From density inequalities to an energy bound: Zn¹⁰⁺

Zn¹⁰⁺ (calcium-like zinc) has 20 electrons and a fixed nucleus, with H = Σᵢ(−½∇ᵢ² − 30/rᵢ) + W (continuum, nonrelativistic, atomic units), where W sums 1/rᵢⱼ over 190 pairs. A state with density ρ has kinetic energy T ≥ K∫ρ^(5/3) with K = 2.235 (Lieb–Thirring, with Frank, Hundertmark, Jex and Nam's constant), and ⟨W⟩ ≥ D(ρ) − C∫ρ^(4/3) with C = 1.68 (Lieb–Oxford), where D is the Hartree energy. Use them to bound Zn¹⁰⁺'s lowest energy E.

Bounds are rounded outwards (lower ones down, upper ones up). Gaps and percentages come from the printed numbers.

The Hartree–Fock determinant [Ar] 3d² ³F gives E ≤ −1738. It has T = 1739 against K∫ρ^(5/3) = 1261, and a repulsion 61 below its Hartree energy against the allowance C∫ρ^(4/3) = 130 (ρ spherically averaged). So Lieb–Thirring gives away 478, or 27% of T, and Lieb–Oxford 69.

Without W, Lieb–Thirring gives E ≥ −1.471 × 30² × 20^(1/3) ≥ −3594, where the exact shells give −30²(2/2 + 8/8 + 10/18) ≥ −2300. To keep W, use D(ρ) ≥ ∫Vρ − D(σ), which drops D(ρ − σ) ≥ 0. Here σ is a sum of Gaussians of charges q and radii a, with the potential V = Σq erf(r/a)/r. Then E ≥ 20μ − D(σ) + ∫min[Kρ^(5/3) − Cρ^(4/3) − (30/r − V + μ)ρ], minimized over ρ at each point. With (q, a) = (0.3, 0.0081), (1.8, 0.038), (6, 0.12), (12, 0.33) and μ = −13, E ≥ −2905. That is still 605 below the bare shells.

Instead, apply Lieb–Thirring only to a share ε of T, just to tame the concave term, and keep the rest exact. As f(ρ) = εKρ^(5/3) − Cρ^(4/3) ≥ −C²ρ/(4εK), that costs about εT + 20C²/(4εK) = 1739ε + 6.31/ε, which suggests ε ≈ 0.060. The full bound is best at ε = 0.058, which leaves 20 electrons in h = −0.471∇² − 30/r + V − C²/(0.232K), a shift of about 5.44. Then (q, a) = (1.4, 0.03), (7, 0.14), (11.6, 0.51) gives D(σ) ≤ 557.31 (the unrounded sum of self-energies near 26.1, 140, 105 and cross terms near 77.2, 35.9, 173) and, per electron, the lower bounds 1s² −372.21, 2s² −57.08, 2p⁶ −51.69, 3s² −18.36, 3p⁶ −16.69, 3d² −13.94, so E ≥ −1333.46 − 557.31 ≥ −1891.

A better line under f is a tangent to its convex envelope g, taken at the local value of σ: f(ρ) ≥ g(σ) + g′(σ)(ρ − σ). For ε = 0.08, g = f above ρ = (C/(2εK))³ = 104, where the determinant has about 5.9 electrons. Now h = −0.46∇² − 30/r + V + g′(σ), with (q, a) = (0.21, 0.016), (1.3, 0.036), (6.8, 0.14), (11.6, 0.5). The tables give its terms at a few radii (adding V's parts as rounded), and then its filled levels beside the unscreened ones.

r | σ | V | g′(σ)
0.02 | 6060 | 10 + 37 + 54 + 26 = 127 | 58.2
0.05 | 1140 | 4 + 25 + 53 + 26 = 108 | 9.12
0.1 | 285 | 2.1 + 13.0 + 46.8 + 25.8 = 87.7 | −1.84
0.2 | 72 | 1.0 + 6.5 + 32.5 + 24.8 = 64.8 | −3.95
0.5 | 6.13 | 0.4 + 2.6 + 13.6 + 19.6 = 36.2 | −3.95
1 | 0.305 | 0.2 + 1.3 + 6.8 + 11.5 = 19.8 | −3.95

subshell | electrons | −30²/(1.84n²) | determinant's orbital energy | level ≥
1s | 2 | −489 | −364 | −353.32
2s | 2 | −122 | −54.8 | −55.30
2p | 6 | −122 | −49.4 | −50.91
3s | 2 | −54.3 | −14.7 | −17.02
3p | 6 | −54.3 | −12.7 | −15.52
3d | 2 | −54.3 | −10.1 | −12.87

With D(σ) ≤ 558.08 (the unrounded sum of self-energies near 1.10, 18.7, 132, 107 and cross terms near 7.82, 11.4, 5.49, 69.0, 33.9, 171) and ∫[σg′(σ) − g(σ)] ≤ 35.04, E ≥ −1275.60 − 558.08 − 35.04 ≥ −1869. Other shares, with σ refitted, give:

ε | constant shift: E ≥ | tangent: E ≥ | gain
0.02 | −2029 | −2029 | none
0.04 | −1907 | −1902 | 5
0.2 | −2130 | −1917 | 213
0.3 | −2419 | −1976 | 443

Evaluating each step in the determinant splits the gap (uncertified):

step | constant, ε = 0.058 | tangent, ε = 0.08
Lieb–Oxford | 69.0 | 69.0
Lieb–Thirring on εT | 27.7 | 38.2
replacing f by a line | 52.0 | 20.4
D(ρ − σ) | 0.3 | 0.3
the rest (orbital relaxation, mesh and rounding) | 4.0 | 3.1

The pointwise, constant and tangent bounds miss the determinant by 67%, 8.8% and 7.5% of its energy. In the last, Lieb–Oxford causes 53% of the gap. The bound −1869 closes 77% of the bare shells' gap. Onsager's smearing, which needs no share of T, gives the best bound, E ≥ −1794. The pointwise, constant and tangent bounds took 1, 1 and 6 seconds, but the constant one started from the σ of Onsager's bound, which took 3.